Testing second-order perturbation theory for a quadratic-plus-quartic potential in four dimensions

(a) A particle in four dimensions has H = −∇² + V with V = r⁴/3 + r² (ħ²/2m = 1). E₀ is its lowest energy. Let C be the energy through second order in P = r⁴/3. First order is too high and the second-order term is negative, which suggests E₀ ≥ C. Prove or refute this.
(b) E₀ is its lowest energy with angular momentum ℓ = 2. The rest is as in (a).

Bounds are rounded outwards (lower ones down, upper ones up), and in the proof C is rounded towards E₀. Gaps and percentages come from the rounded numbers as printed.

(a) The ground state has no node, so work among radial states. Here ∇²ψ = ψ″ + 3ψ′/r, with weight r³.

Without P the state is φ = e^(−r²/2), at energy 4. Averaging over the normalized φ², ⟨rⁿ⁺²⟩/⟨rⁿ⟩ = (n + 4)/2, so ⟨r²⟩ = 2, ⟨r⁴⟩ = 6, ⟨r⁶⟩ = 24 and ⟨r⁸⟩ = 120. Then the first order is ⟨r⁴/3⟩ = 2. The correction gφ solves −∇²g + 2rg′ = 2 − r⁴/3, and matching powers gives g = −r⁴/24 − r²/4. The second order is
  ⟨g(P − 2)⟩ = ⟨−r⁸/72 − r⁶/12 + r⁴/12 + r²/2⟩ = −5/3 − 2 + 1/2 + 1 = −13/6
so C = 4 + 2 − 13/6 = 23/6 < 3.834.

For real W(r), integrating ‖ψ′ + Wψ‖² by parts gives H = A†A + U, with A = d/dr + W and U = V + div W − W², where div W = W′ + 3W/r (it is enough to treat ψ that vanish near r = 0). As A†A ≥ 0, E₀ ≥ inf U, and a number lies under U if the difference can be written with no negative term. With W = ar, U = r⁴/3 + (1 − a²)r² + 4a, and inf U is largest near a = 1.40. For W = 3r/2,
  div W = 6 and W² = 9r²/4
  U = r⁴/3 − 5r²/4 + 6
  U − 309/64 = r⁴/3 − 5r²/4 + 75/64 = (1/3)(r² − 15/8)² ≥ 0
so E₀ ≥ 309/64 > 4.828. That exceeds C, so the claim is true here.

Upper bound. The mean energy of any trial state is at least E₀. The state ψ = e^(−ar²/2) has ⟨rⁿ⁺²⟩/⟨rⁿ⟩ = (n + 4)/(2a), and kinetic energy 2a. So ⟨H⟩ = 2a + 2/a² + 2/a, which has a minimum near a = 1.52, and a = 3/2 gives E₀ ≤ 3 + 8/9 + 4/3 = 47/9 < 5.223.

A more flexible state does better. Take ψ = (1 + 2r²/5)φ with φ = e^(−r²), so that ψ′/φ = −4r³/5 − 6r/5. Averaging over the normalized φ², ⟨rⁿ⁺²⟩/⟨rⁿ⟩ = (n + 4)/4, so ⟨r²⟩ = 1, ⟨r⁴⟩ = 3/2, ⟨r⁶⟩ = 3 and ⟨r⁸⟩ = 15/2. Then
  norm = ⟨4r⁴/25 + 4r²/5 + 1⟩ = 6/25 + 4/5 + 1 = 51/25
  kinetic = ⟨16r⁶/25 + 48r⁴/25 + 36r²/25⟩ = 48/25 + 72/25 + 36/25 = 156/25
  potential = ⟨4r⁸/75 + 32r⁶/75 + 17r⁴/15 + r²⟩ = 2/5 + 32/25 + 17/10 + 1 = 219/50
and E₀ ≤ (156/25 + 219/50)/(51/25) = 177/34 < 5.206.

So 4.828 ≤ E₀ ≤ 5.206, a gap of 7.3% of the zero-point energy. Numerically (uncertified) E₀ ≈ 5.2046. On the same scale the lower bound misses it by 7.2%, and the upper bounds 5.223 and 5.206 by 0.35% and 0.027%. C ≈ 3.8333 lies below the numerical E₀ by 26% of that scale.

(b) Writing ψ = r²Yf(r), with Y a spherical harmonic, makes f a radial function in 8 dimensions, with ∇²f = f″ + 7f′/r and weight r⁷.

Without P the state is φ = e^(−r²/2), at energy 8. Averaging over the normalized φ², ⟨rⁿ⁺²⟩/⟨rⁿ⟩ = (n + 8)/2, so ⟨r²⟩ = 4, ⟨r⁴⟩ = 20, ⟨r⁶⟩ = 120 and ⟨r⁸⟩ = 840. Then the first order is ⟨r⁴/3⟩ = 20/3. The correction gφ solves −∇²g + 2rg′ = 20/3 − r⁴/3, and matching powers gives g = −r⁴/24 − 5r²/12. The second order is
  ⟨g(P − 20/3)⟩ = ⟨−r⁸/72 − 5r⁶/36 + 5r⁴/18 + 25r²/9⟩ = −35/3 − 50/3 + 50/9 + 100/9 = −35/3
so C = 8 + 20/3 − 35/3 = 3.

For real W(r), integrating ‖f′ + Wf‖² by parts gives H = A†A + U, with A = d/dr + W and U = V + div W − W², where div W = W′ + 7W/r (it is enough to treat f that vanish near r = 0). With W = ar, U = r⁴/3 + (1 − a²)r² + 8a, and inf U is largest near a = 1.63. For W = 3r/2,
  div W = 12 and W² = 9r²/4
  U = r⁴/3 − 5r²/4 + 12
  U − 693/64 = r⁴/3 − 5r²/4 + 75/64 = (1/3)(r² − 15/8)² ≥ 0
so E₀ ≥ 693/64 > 10.8281. That exceeds C, so the claim is true here.

Upper bound. The state f = e^(−ar²/2) has ⟨rⁿ⁺²⟩/⟨rⁿ⟩ = (n + 8)/(2a), and kinetic energy 4a. So ⟨H⟩ = 4a + 20/(3a²) + 4/a, which has a minimum near a = 1.72, and a = 5/3 gives E₀ ≤ 20/3 + 12/5 + 12/5 = 172/15 < 11.4667.

A more flexible state does better. Take f = (1 + 3r²/5)φ with φ = e^(−11r²/10), so that f′/φ = −33r³/25 − r. Averaging over the normalized φ², ⟨rⁿ⁺²⟩/⟨rⁿ⟩ = 5(n + 8)/22, so ⟨r²⟩ = 20/11, ⟨r⁴⟩ = 500/121, ⟨r⁶⟩ = 15000/1331 and ⟨r⁸⟩ = 525000/14641. Then
  norm = ⟨9r⁴/25 + 6r²/5 + 1⟩ = 180/121 + 24/11 + 1 = 565/121
  kinetic = ⟨1089r⁶/625 + 66r⁴/25 + r²⟩ = 216/11 + 120/11 + 20/11 = 356/11
  potential = ⟨3r⁸/25 + 19r⁶/25 + 23r⁴/15 + r²⟩ = 63000/14641 + 11400/1331 + 2300/363 + 20/11 = 923360/43923
and E₀ ≤ (356/11 + 923360/43923)/(565/121) < 11.4331.

So 10.8281 ≤ E₀ ≤ 11.4331, a gap of 5.3% of the height above the bottom of the well. Numerically (uncertified) E₀ ≈ 11.42804. On the same scale the lower bound misses it by 5.2%, and the upper bounds 11.4667 and 11.4331 by 0.34% and 0.044%. C = 3 lies below the numerical E₀ by 74% of that scale.